Sums of squares for the chain of ℤ₂ matter and link spins

Each cell n ∈ ℤ has two spins ½, with Pauli matrices (Xₙ, Yₙ, Zₙ) and (X′ₙ, Y′ₙ, Z′ₙ), and

H = Σₙ [−XₙZ′ₙXₙ₊₁ − Zₙ − 0.25 X′ₙ − 0.5 Z′ₙ].

Bound the ground-state energy per cell, e, by writing H as a constant plus squares.

Bounds are rounded outwards (lower ones down, upper ones up), but values after ≈ are rounded to the nearest. Gaps come from the printed numbers, unless stated otherwise.

Term by term, e ≥ −2.75. Anticommuting terms do better: (−X₁Z′₁X₂ − Z₁)² = 2 and (−0.25X′₁ − 0.5Z′₁)² = 0.3125, so e ≥ −√2 − √0.3125 ≥ −1.974.

A square A†A has a nonnegative mean, and a Pauli string's lies in [−1, 1]. Write ≃ for equality once summed over translates.
A = 12 − 9Z₂ − Z₃ + 3iX₁Y₂ − 7X₂Z′₂X₃ has A†A = 284 − 216Z₂ − 24Z₃ − 54X₁X₂ + 18Z₂Z₃ − 168X₂Z′₂X₃ + 42X₁Z₂Z′₂X₃ ≃ 284 − 240Z₁ − 54X₁X₂ + 18Z₁Z₂ − 168X₁Z′₁X₂ + 42X₁Z₂Z′₂X₃.
B = 8 − 6Z₃ − 4iX₁Y₂ + 3iY₁X₂ − 6X₂Z′₂X₃ has B†B = 161 − 96Z₃ − 24Z₁Z₂ − 96X₂Z′₂X₃ − 48X₁Z₂Z′₂X₃ ≃ 161 − 96Z₁ − 24Z₁Z₂ − 96X₁Z′₁X₂ − 48X₁Z₂Z′₂X₃.
C = 8 − 3X′₂ − 6Z′₂ − 2iX₁Y₂ + iY₁X₂ − 3X₂Z′₂X₃ has C†C = 123 − 48X′₂ − 96Z′₂ − 4Z₁Z₂ + 36X₂X₃ − 48X₂Z′₂X₃ − 12X₁Z₂Z′₂X₃ ≃ 123 − 48X′₁ − 96Z′₁ + 36X₁X₂ − 4Z₁Z₂ − 48X₁Z′₁X₂ − 12X₁Z₂Z′₂X₃.
The summand of H is then ≃ (1/288) A†A + (1/576) B†B + (1/192) C†C − 61/32, so e ≥ −61/32 ≈ −1.9063.

A better choice:
D = 10 − 5Z₂ − 2X′₁Z₂ − 4Z′₁Z₂ + 5iX₁Y₂ − 5X₂Z′₂X₃ has D†D = 195 + 20X′₁ + 40Z′₁ − 100Z₂ − 40X′₁Z₂ − 80Z′₁Z₂ − 50X₁X₂ − 20X₁X′₁X₂ − 40X₁Z′₁X₂ − 100X₂Z′₂X₃ + 50X₁Z₂Z′₂X₃ ≃ 195 − 100Z₁ + 20X′₁ + 40Z′₁ − 40X′₁Z₂ − 80Z′₁Z₂ − 50X₁X₂ − 20X₁X′₁X₂ − 140X₁Z′₁X₂ + 50X₁Z₂Z′₂X₃.
E = 10 − 8Z₂ − 2Z₃ + 3iX₁Y₂ − 5X₂Z′₂X₃ has E†E = 202 − 160Z₂ − 40Z₃ − 48X₁X₂ + 32Z₂Z₃ − 100X₂Z′₂X₃ + 30X₁Z₂Z′₂X₃ ≃ 202 − 200Z₁ − 48X₁X₂ + 32Z₁Z₂ − 100X₁Z′₁X₂ + 30X₁Z₂Z′₂X₃.
F = 3 − 9X′₁ − 9iY′₁ + Z′₁ − 2X₁Z′₁X₂ has F†F = 176 − 72X′₁ − 156Z′₁ − 4X₁X₂ + 36X₁X′₁X₂ − 12X₁Z′₁X₂.
G = 10 − 2X′₂ − 4Z′₂ − 4Z₃ − 3iX₁Y₂ + 2iY₁X₂ − 5X₂Z′₂X₃ has G†G = 174 − 40X′₂ − 80Z′₂ − 80Z₃ + 16X′₂Z₃ + 32Z′₂Z₃ − 12Z₁Z₂ + 40X₂X₃ − 100X₂Z′₂X₃ − 30X₁Z₂Z′₂X₃ ≃ 174 − 80Z₁ − 40X′₁ − 80Z′₁ + 16X′₁Z₂ + 32Z′₁Z₂ + 40X₁X₂ − 12Z₁Z₂ − 100X₁Z′₁X₂ − 30X₁Z₂Z′₂X₃.
The summand of H is then ≃ 0.00203 D†D + 0.00196 E†E + 0.00113 F†F + 0.00507 G†G − 1.87283 + 0.0006 Z₁ − 0.00644 X′₁ + 0.00068 Z′₁ + 0.00008 X′₁Z₂ + 0.00016 Z′₁Z₂ − 0.0027 X₁X₂ − 0.00188 Z₁Z₂ − 0.00008 X₁X′₁X₂ + 0.00076 X₁Z′₁X₂ − 0.0082 X₁Z₂Z′₂X₃, so e ≥ −1.89441, after subtracting the sizes of the leftover strings.

Matrix-product states of bond dimension χ give e ≤ −1.812 (χ = 2) and −1.814 (χ = 4 to 32). From its unrounded means, the best has ⟨D†D⟩ = 4.6, ⟨E†E⟩ = 3.7, ⟨F†F⟩ = 0.59 and ⟨G†G⟩ = 8.97. With their weights these contribute 0.009 + 0.007 + 0.001 + 0.045 = 0.062 to its excess of about 0.080 over −1.89441, and the leftover strings the rest. The best product state found has −1.7749, which puts the correlation energy at about 0.0391. Gaps to −1.814 below are fractions of that.

A semidefinite program finds the best squares built from all strings, of limited length, in a window of sites (ordered 1, 1′, 2, …), with leftover terms of H bounded by their size:

most factors | most sites spanned | window | strings | e ≥ | gap | time
1 | 1 | 4 | 13 | −2.560 | 19× | 0.01 s
1 | 1 | 12 | 37 | −2.560 | 19× | 0.02 s
2 | 2 | 4 | 40 | −1.945 | 335% | 0.02 s
2 | 2 | 10 | 112 | −1.855 | 105% | 0.1 s
2 | 3 | 6 | 100 | −1.868 | 138% | 0.1 s
3 | 3 | 4 | 112 | −1.945 | 335% | 0.05 s
3 | 3 | 6 | 208 | −1.868 | 138% | 0.5 s
2 | 3 | 10 | 184 | −1.834 | 51% | 0.9 s
3 | 4 | 6 | 397 | −1.868 | 138% | 2 s

So −1.834 ≤ e ≤ −1.814. The lower bound comes from the row (2, 3, 10), by a separate certificate that is not printed. The row (2, 2, 10) falls from −1.855 to −1.870 when the squares may not use Xₙ anywhere. Dropping XₙZ′ₙ, Z′ₙXₙ₊₁, YₙZ′ₙ, Z′ₙYₙ₊₁, Y′ₙXₙ₊₁, XₙX′ₙ or XₙY′ₙ alone widens its unrounded gap by under 1%. Other strings, which it uses no more than these, were not tested.

uncertified mean | best row's optimum | trial state
XₙZ′ₙXₙ₊₁ | 0.608 | 0.558
Zₙ | 0.679 | 0.709
X′ₙ | 0.300 | 0.332
Z′ₙ | 0.944 | 0.930
X′ₙZₙ₊₁ | 0.269 | 0.303
Z′ₙZₙ₊₁ | 0.631 | 0.650
XₙXₙ₊₁ | 0.600 | 0.541
ZₙZₙ₊₁ | 0.621 | 0.653
XₙX′ₙXₙ₊₁ | 0.086 | 0.066